Two strictly correlated electrons in a double dot

In the continuous plane, the density ρ is a sum of normalized Gaussians ∝ exp(−a|r − R|²) with centres R on the z axis: weight 1 with a = 1 at z = 0 and weight 1 with a = 0.5 at z = 4. At distance d the two electrons repel with 1/d. V is the least mean repulsion of any plan, a joint distribution of their positions with density ρ.

Bounds on V are rounded outwards (lower ones down, upper ones up). Percentages come from the printed numbers.

Let s be the distance from the z axis. Each electron has ⟨z⟩ = 2, a variance of 4.75 in z, and ⟨s²⟩ = 0.750. The mean d² is at most 4(4.75 + 0.750), which would need a fixed centre of mass. As 1/d is falling and convex in d², V ≥ 0.2132, which misses by 7.1% of V (in percentages, the best upper bound below stands for V). Independent electrons would repel by 0.668 (uncertified).

Putting them on opposite sides of the axis keeps ρ and maximizes d² = (z − z′)² + (s + s′)², which leaves a transport problem in the half-plane of (z, s). On a mesh, a plan that pairs cells gives an upper bound. A bilinear Kantorovich potential with u(r) + u(r′) ≤ 1/d everywhere gives V ≥ ∫ρu. Both allow for the curvature of 1/d, at most 2/d³, inside the cells, and for the density beyond the mesh.
cells | V ≥ | V ≤ | gap/V | time
18×6 | 0.2164 | 0.2315 | 6.6% | 0.3 s
30×10 | 0.2265 | 0.2303 | 1.7% | 0.5 s
48×16 | 0.22865 | 0.22973 | 0.47% | 3 s
72×24 | 0.22913 | 0.22956 | 0.19% | 32 s
108×36 | 0.229298 | 0.229484 | 0.081% | 360 s

Moving the dots, with their shapes fixed (72×24 cells):
centres | V ≥ | V ≤
0, 1 | 0.4351 | 0.4369
0, 2 | 0.3584 | 0.3596
0, 6 | 0.1603 | 0.1606

The rest is uncertified, from the finest mesh. For an electron at a given z, the table has the density per unit length, the mean number to its left, its partner's mean position and distance, u on and off the axis, and half the Hartree potential on the axis, which an independent partner would give. Only the potentials' slopes are comparable.
z | per length | number to the left | partner's z | distance | u, s = 0 | u, s = 0.7 | ½v_H
−1 | 0.21 | 0.08 | 2.9 | 4.1 | 0.101 | 0.095 | 0.67
−0.5 | 0.44 | 0.24 | 3.5 | 4.2 | 0.130 | 0.123 | 0.90
0 | 0.56 | 0.50 | 4.1 | 4.4 | 0.155 | 0.148 | 1.02
0.5 | 0.44 | 0.76 | 4.6 | 4.5 | 0.179 | 0.171 | 0.94
1 | 0.21 | 0.92 | 5.0 | 4.7 | 0.200 | 0.191 | 0.75
1.5 | 0.08 | 0.99 | 4.9 | 4.8 | 0.220 | 0.208 | 0.61
2 | 0.06 | 1.02 | −0.9 | 3.8 | 0.211 | 0.197 | 0.57
2.5 | 0.13 | 1.07 | −0.8 | 3.9 | 0.179 | 0.168 | 0.60
3 | 0.24 | 1.16 | −0.6 | 4.1 | 0.148 | 0.140 | 0.67
3.5 | 0.35 | 1.31 | −0.3 | 4.2 | 0.119 | 0.113 | 0.74
4 | 0.40 | 1.50 | −0.1 | 4.4 | 0.092 | 0.087 | 0.75
4.5 | 0.35 | 1.69 | 0.2 | 4.5 | 0.067 | 0.063 | 0.70
5 | 0.24 | 1.84 | 0.5 | 4.7 | 0.043 | 0.040 | 0.60
5.5 | 0.13 | 1.93 | 0.9 | 4.8 | 0.021 | 0.018 | 0.48

The plan has a correlation coefficient of −0.74 along the axis and −0.83 across it. Its mean d² is 19.256, against the limit of 22.0, and d has mean 4.3782 and spread 0.30. With 1.02 electrons below z = 2, both lie on one side of it with probability 0.02; the least possible is 0.02, and independence gives 0.50.